Bounds without integrals for a well between two plateaus

(a) A particle on the line has H = −d²/dx² + V with V = 9 tanh⁴x + (1/2) tanh³x + 4 tanh²x (ħ²/2m = 1). E₀ is its lowest energy. Enclose E₀ between the extremes of local energies.
(b) As in (a), with V = 9 tanh⁴x + (1/2) tanh³x + 36 tanh²x.
(c) As in (a), with V = 9 tanh⁴x + (1/2) tanh³x + 60 tanh²x.

Bounds are rounded outwards (lower ones down, upper ones up). Gaps and percentages come from the rounded numbers as printed.

(a) Put t = tanh x ∈ (−1, 1), so that t′ = 1 − t² and V = 9t⁴ + t³/2 + 4t², which tends to 25/2 on the left and 27/2 on the right.

The positive function φ = exp(−∫W dx) has the local energy U = Hφ/φ = V + W′ − W². Barta's inequality gives E₀ ≥ inf U. If φ has finite energy, its energy is an average of U, so E₀ ≤ sup U too.

With W = bt³ + at, U = −b²t⁶ + (−2ab − 3b + 9)t⁴ + t³/2 + (−a² − a + 3b + 4)t² + a, and inf U is largest near a = 2.21 and b = 1.00. For W = t³ + 35t/16,
  W′ = −3t⁴ + 13t²/16 + 35/16 and W² = t⁶ + 35t⁴/8 + 1225t²/256
  U = −t⁶ + 13t⁴/8 + t³/2 + 7t²/256 + 35/16
  U − 1119/512 = −t⁶ + 13t⁴/8 + t³/2 + 7t²/256 + 1/512 = (t + 1/4)²[(t − 1/8)²[(t + 1)(5/4 − t) + 591/6080] + (16/95)(t + 63/256)²] + t²/32 ≥ 0
so E₀ ≥ 1119/512 > 2.185.

The same form can make sup U small instead. For W = 28t³/25 + 58t/25,
  W′ = −84t⁴/25 + 26t²/25 + 58/25 and W² = 784t⁶/625 + 3248t⁴/625 + 3364t²/625
  U = −784t⁶/625 + 277t⁴/625 + t³/2 − 214t²/625 + 58/25
  58/25 − U = 784t⁶/625 − 277t⁴/625 − t³/2 + 214t²/625 = (784/625)t²(t² − 3/8)² + (311/625)t²(t − 625/1244)² + 25127t²/622000 ≥ 0
so E₀ ≤ 58/25 = 2.32. Here W runs from −86/25 to 86/25, so φ decays at both ends.

So 2.185 ≤ E₀ ≤ 2.320, a gap of 6.0% of the zero-point energy. Numerically (uncertified) E₀ ≈ 2.2570. On the same scale the lower bound misses it by 3.2%, and the upper by 2.8%.

(b) Put t = tanh x ∈ (−1, 1), so that t′ = 1 − t² and V = 9t⁴ + t³/2 + 36t², which tends to 89/2 on the left and 91/2 on the right.

With W = at, U = 9t⁴ + t³/2 + (−a² − a + 36)t² + a, and inf U is largest near a = 5.62. For W = 17t/3,
  W′ = 17/3 − 17t²/3 and W² = 289t²/9
  U = 9t⁴ + t³/2 − 16t²/9 + 17/3
  U − 111/20 = 9t⁴ + t³/2 − 16t²/9 + 7/60 = (t + 1/3)²[9(t − 11/36)² + 113/2736] + (5/684)(t + 8/5)² ≥ 0
so E₀ ≥ 111/20 = 5.55.

The same form can make sup U small instead. For W = 19t/3,
  W′ = 19/3 − 19t²/3 and W² = 361t²/9
  U = 9t⁴ + t³/2 − 94t²/9 + 19/3
  19/3 − U = −9t⁴ − t³/2 + 94t²/9 = t²(1 − t)(9t + 19/2) + 17t²/18 ≥ 0
so E₀ ≤ 19/3 < 6.34. Here W runs from −19/3 to 19/3, so φ decays at both ends.

So 5.55 ≤ E₀ ≤ 6.34, a gap of 14% of the zero-point energy. Numerically (uncertified) E₀ ≈ 5.673. On the same scale the lower bound misses it by 2.2%, and the upper by 12%.

(c) Put t = tanh x ∈ (−1, 1), so that t′ = 1 − t² and V = 9t⁴ + t³/2 + 60t², which tends to 137/2 on the left and 139/2 on the right.

With W = at, U = 9t⁴ + t³/2 + (−a² − a + 60)t² + a, and inf U is largest near a = 7.32. For W = 73t/10,
  W′ = 73/10 − 73t²/10 and W² = 5329t²/100
  U = 9t⁴ + t³/2 − 59t²/100 + 73/10
  U − 3643/500 = 9t⁴ + t³/2 − 59t²/100 + 7/500 = (t + 1/5)²[9(t − 31/180)² + 11/3600] + (1/50)(t + 2/5)² ≥ 0
so E₀ ≥ 3643/500 > 7.28.

The same form can make sup U small instead. For W = 63t/8,
  W′ = 63/8 − 63t²/8 and W² = 3969t²/64
  U = 9t⁴ + t³/2 − 633t²/64 + 63/8
  63/8 − U = −9t⁴ − t³/2 + 633t²/64 = t²(1 − t)(9t + 19/2) + 25t²/64 ≥ 0
so E₀ ≤ 63/8 < 7.88. Here W runs from −63/8 to 63/8, so φ decays at both ends.

So 7.28 ≤ E₀ ≤ 7.88, a gap of 8.2% of the zero-point energy. Numerically (uncertified) E₀ ≈ 7.359. On the same scale the lower bound misses it by 1.1%, and the upper by 7.1%.